A two-dimensional donor in a 135° sector: hypervirial bounds

In effective atomic units, H = −½∇² − 1/r acts in the 2D continuum region r < 4, 0 < φ < 3π/4, with ψ = 0 at r = 4 and ψ = 0 on the flat part of the boundary. The wave function is regular at r = 0. Use moments of the density to locate E, the second level with the angular factor sin(4φ/3), and its force on the wall at r = R = 4, meaning −∂E/∂R at fixed potential. Levels are counted within that sector.

Bounds, including intermediate ones, are rounded outwards (lower ones down, upper ones up). Gaps come from the printed numbers.

With r = 4x and e = 32E, u = √r × (radial function) obeys −u″ + Qu = eu, where Q = (55/36)/x² − 8/x. Let ∫u² dx = 1 and w = u′(1)². For g(0) = 0, the commutator with g∂ + ∂g gives ⟨Dg⟩ = g(1)w, where Dg = ½g‴ + 2(e − Q)g′ − Q′g. So
  g = x: w = 2e + 8⟨1/x⟩
  g = x²: w = 4e⟨x⟩ − (55/18)⟨1/x⟩ + 24
  g = x³: w = 6e⟨x²⟩ − 28/9 + 40⟨x⟩
  g = x⁴: w = 8e⟨x³⟩ + (17/6)⟨x⟩ + 56⟨x²⟩
  g = x⁵: w = 10e⟨x⁴⟩ + (160/9)⟨x²⟩ + 72⟨x³⟩
  g = x⁶: w = 12e⟨x⁵⟩ + (805/18)⟨x³⟩ + 88⟨x⁴⟩
  g = x⁷: w = 14e⟨x⁶⟩ + (260/3)⟨x⁴⟩ + 104⟨x⁵⟩
  g = x⁸: w = 16e⟨x⁷⟩ + (2639/18)⟨x⁵⟩ + 120⟨x⁶⟩
If Dg > 0 inside and g(1) ≤ 0, the two sides have opposite signs, so no level has that e. Dg is linear in e, so checking two energies excludes all between. The windows below are placed knowing the levels, from local-energy bounds.

g = x + x² − 127x³ + 560x⁴ − 929x⁵ + 674x⁶ − 180x⁷ has g(1) = 0 and
  x·Dg = e(2x + 4x² − 762x³ + 4480x⁴ − 9290x⁵ + 8088x⁶ − 2520x⁷) + 89/18 + (3772/9)x − (10480/3)x² + (133600/9)x³ − (330707/9)x⁴ + 43712x⁵ − 18720x⁶.
At e = 11 that is 89/18 + (3970/9)x − (10348/3)x² + (58162/9)x³ + (112813/9)x⁴ − 58478x⁵ + 70248x⁶ − 27720x⁷, which stays above 0.58 on 0 < x < 1, coming closest near x = 0.65.
At e = 17 that is 89/18 + (4078/9)x − (10276/3)x² + (17014/9)x³ + (354733/9)x⁴ − 114218x⁵ + 118776x⁶ − 42840x⁷, which stays above 1.8 on 0 < x < 1, coming closest near x = 0.27.
This excludes 11 ≤ e ≤ 17.

g = x − x² + 51x³ − 878x⁴ + 3995x⁵ − 8202x⁶ + 8642x⁷ − 4577x⁸ + 969x⁹ has g(1) = 0 and
  x·Dg = e(2x − 4x² + 306x³ − 7024x⁴ + 39950x⁵ − 98424x⁶ + 120988x⁷ − 73232x⁸ + 17442x⁹) + 199/18 − (548/3)x − (1343/3)x² + (196688/9)x³ − (237515/3)x⁴ + (81592/3)x⁵ + (4099121/18)x⁶ − (986216/3)x⁷ + 131784x⁸.
At e = 19 that is 199/18 − (434/3)x − (1571/3)x² + (249014/9)x³ − (637883/3)x⁴ + (2358742/3)x⁵ − (29561887/18)x⁶ + (5910100/3)x⁷ − 1259624x⁸ + 331398x⁹, which stays above 0.41 on 0 < x < 1, coming closest near x = 0.58.
At e = 29 that is 199/18 − (374/3)x − (1691/3)x² + (276554/9)x³ − (848603/3)x⁴ + (3557242/3)x⁵ − (47278207/18)x⁶ + (9539740/3)x⁷ − 1991944x⁸ + 505818x⁹, which stays above 0.39 on 0 < x < 1, coming closest near x = 0.77.
This excludes 19 ≤ e ≤ 29.

Local-energy bounds show that the second level is the only one between e = 29 and 64, with the next Δ ≈ 55.0 higher. For each degree of g, linear programs extend chains of excluded windows inwards from those two values until the steps become small, each aimed part of the way to the known level and checked exactly. On what is left, any g with g(1) = 1 puts w between the extremes of Dg.
degree | new windows | e ≥ | e ≤ | gap/Δ | w ≥ | w ≤ | seconds
4 | 0 | 29 | 64 | 0.64 | – | – | 0.05
6 | 0 | 29 | 64 | 0.64 | – | – | 0.06
8 | 0 | 29 | 64 | 0.64 | – | – | 0.08
10 | 4 | 33 | 64 | 0.56 | – | – | 0.2
12 | 19 | 35.4 | 36.8 | 0.025 | 91.4 | 94.1 | 0.8
14 | 21 | 36.066 | 36.121 | 0.0010 | 92.72 | 92.84 | 1
16 | 12 | 36.0898 | 36.0934 | 6.5e-5 | 92.7730 | 92.7798 | 0.8
The best of these give 1.12780 ≤ E ≤ 1.12792, and the force w/(2R³) = w/128 lies between 0.724789 and 0.724843.

The eigenfunction has e ≈ 36.09, ⟨1/x⟩ ≈ 2.574, ⟨x⟩ ≈ 0.5309 and ⟨x²⟩ ≈ 0.3447 (uncertified), so the first relation reads w ≈ 72.18 + 20.59 ≈ 92.8.